Rydberg blockade on a 12-site patch of the kagome lattice, at detuning Δ = 0

12 atoms sit on a triangular grid of spacing 1 (dots are empty):
 .   1   .   .
   2   3   4   5
 6   .   7   .
   8   9  10  11
 .  12   .   .
A radius of 1.3 blockades 16 pairs: 1–2, 1–3, 2–3, 2–6, 3–4, 3–7, 4–5, 4–7, 6–8, 7–9, 7–10, 8–9, 8–12, 9–10, 9–12, 10–11. No such pair may be doubly excited. In units of half the Rabi frequency, H = −Σ σˣᵢ − Δk on the allowed configurations, where k counts excited atoms and Δ = 0. Bound the lowest energy E₀.

Bounds, including those on Hψ/ψ, ⟨k⟩ and the cliques' levels, are rounded outwards (lower ones down, upper ones up). Widths come from the printed bounds.

Keeping the blockade only inside the cliques {1,2,3}, {4,5}, {6}, {7,9,10}, {8,12}, {11} enlarges the space, which can only lower the energy. Each clique is then a superatom whose drive grows as √size, with lowest level −√3 > −1.733, −√2 > −1.415 and −√1 = −1, so E₀ ≥ −2×1.733 − 2×1.415 − 2×1 = −8.296.

Off-diagonal elements are ≤ 0, so E₀ ≥ min Hψ/ψ for any ψ > 0 (Barta). The N(k) configurations with k excitations leave at most F(k) atoms free to be excited. Take ψ = 0.71ᵏ. Then Hψ/ψ (last column) is lowest for an excited set that leaves the most free:
k | N | such a set | its free atoms | F | −k/0.71 − 0.71F ≥
0 | 1 | {} | {1…12} | 12 | −8.52
1 | 12 | {5} | {1,2,3,6…12} | 10 | −8.51
2 | 50 | {5,11} | {1,2,3,6,7,8,9,12} | 8 | −8.5
3 | 89 | {1,5,6} | {7,9,10,11,12} | 5 | −7.78
4 | 67 | {1,5,6,11} | {7,9,12} | 3 | −7.77
5 | 17 | {1,5,6,7,11} | {12} | 1 | −7.76
6 | 1 | {1,5,6,7,11,12} | {} | 0 | −8.46
So this ψ gives E₀ ≥ −8.52. From above, ψ = 0.65ᵏ weights the rows by N×0.4225ᵏ ≈ 1, 5.07, 8.93, 6.71, 2.13, 0.229, 0.00569. The unrounded weights give ⟨k⟩ ≥ 2.191, so E₀ ≤ −(2/0.65)⟨k⟩ ≤ −6.74.

Now let ψ be any function of k. Barta gives E₀ ≥ −8.08 if every ratio r(k) = ψ(k+1)/ψ(k) has F(k)r(k) ≤ 8.08 − k/r(k−1). Rounding each down:
  r(0) = 8.08/12 → 0.673
  r(1) = (8.08 − 1/0.673)/10 → 0.659
  r(2) = (8.08 − 2/0.659)/8 → 0.63
  r(3) = (8.08 − 3/0.63)/5 → 0.663
  r(4) = (8.08 − 4/0.663)/3 → 0.682
  r(5) = (8.08 − 5/0.682)/1 → 0.748
and finally 8.08 − 6/0.748 ≈ 0.059 ≥ 0. This is a tridiagonal eigenproblem with squared off-diagonals (k+1)F(k) = 12, 20, 24, 20, 15, 6. Rayleigh's upper bound replaces F(k) by its mean (k+1)N(k+1)/N(k), giving 12, 2²×50/12 ≈ 16.7, 3²×89/50 ≈ 16.0, 4²×67/89 ≈ 12.0, 5²×17/67 ≈ 6.34, 6²×1/17 ≈ 2.12.

Or each excited atom brings its own factor:
atoms | neighbours | factor | true occupation ≈
5, 11 | 5: {4} | 0.85 | 0.37
1, 12 | 1: {2,3} | 0.72 | 0.29
6 | 6: {2,8} | 0.86 | 0.31
2, 8 | 2: {1,3,6} | 0.51 | 0.08
4, 10 | 4: {3,5,7} | 0.53 | 0.10
3, 9 | 3: {1,2,4,7} | 0.48 | 0.08
7 | 7: {3,4,9,10} | 0.7 | 0.18
Of the 237 configurations, none is worse than the first of these three:
  none excited, all free: −2×0.72 − 2×0.51 − 2×0.48 − 2×0.53 − 2×0.85 − 0.86 − 0.7 ≥ −7.740
  {1,5,6,7,11,12} excited, none free: −2/0.72 − 2/0.85 − 1/0.86 − 1/0.7 ≥ −7.723
  {1,4,6,10,12} excited, none free: −2/0.72 − 2/0.53 − 1/0.86 ≥ −7.715
So E₀ ≥ −7.740, against −8.52 with one factor.

Barta's and Rayleigh's bounds, each optimized separately, with parameters counted after symmetry and widths relative to the 6.9634 that driving provably gains:
  ψ(k), from the two tridiagonal eigenvalues (6 parameters): [−8.0765, −6.7636], 19%
  a factor per excited atom (7 parameters): [−7.7230, −6.9466], 11%
  × a function of k (12 parameters): [−7.3511, −6.9507], 5.8%
  × a factor per free atom (17 parameters): [−7.0295, −6.9628], 0.96%
  × pair factors at distance 2 in the blockade graph (24 parameters): [−7.0143, −6.9629], 0.74%
  eigenvector (all 237 configurations): [−6.9635, −6.9634]

Elsewhere ψ(k) gives [−2.70, −2.52] at Δ = −4, [−15.29, −13.44] at Δ = 2 and [−120.31, −120.10] at Δ = 20. For large Δ the ends approach −6Δ − 6/Δ and −6Δ − 2.12/Δ.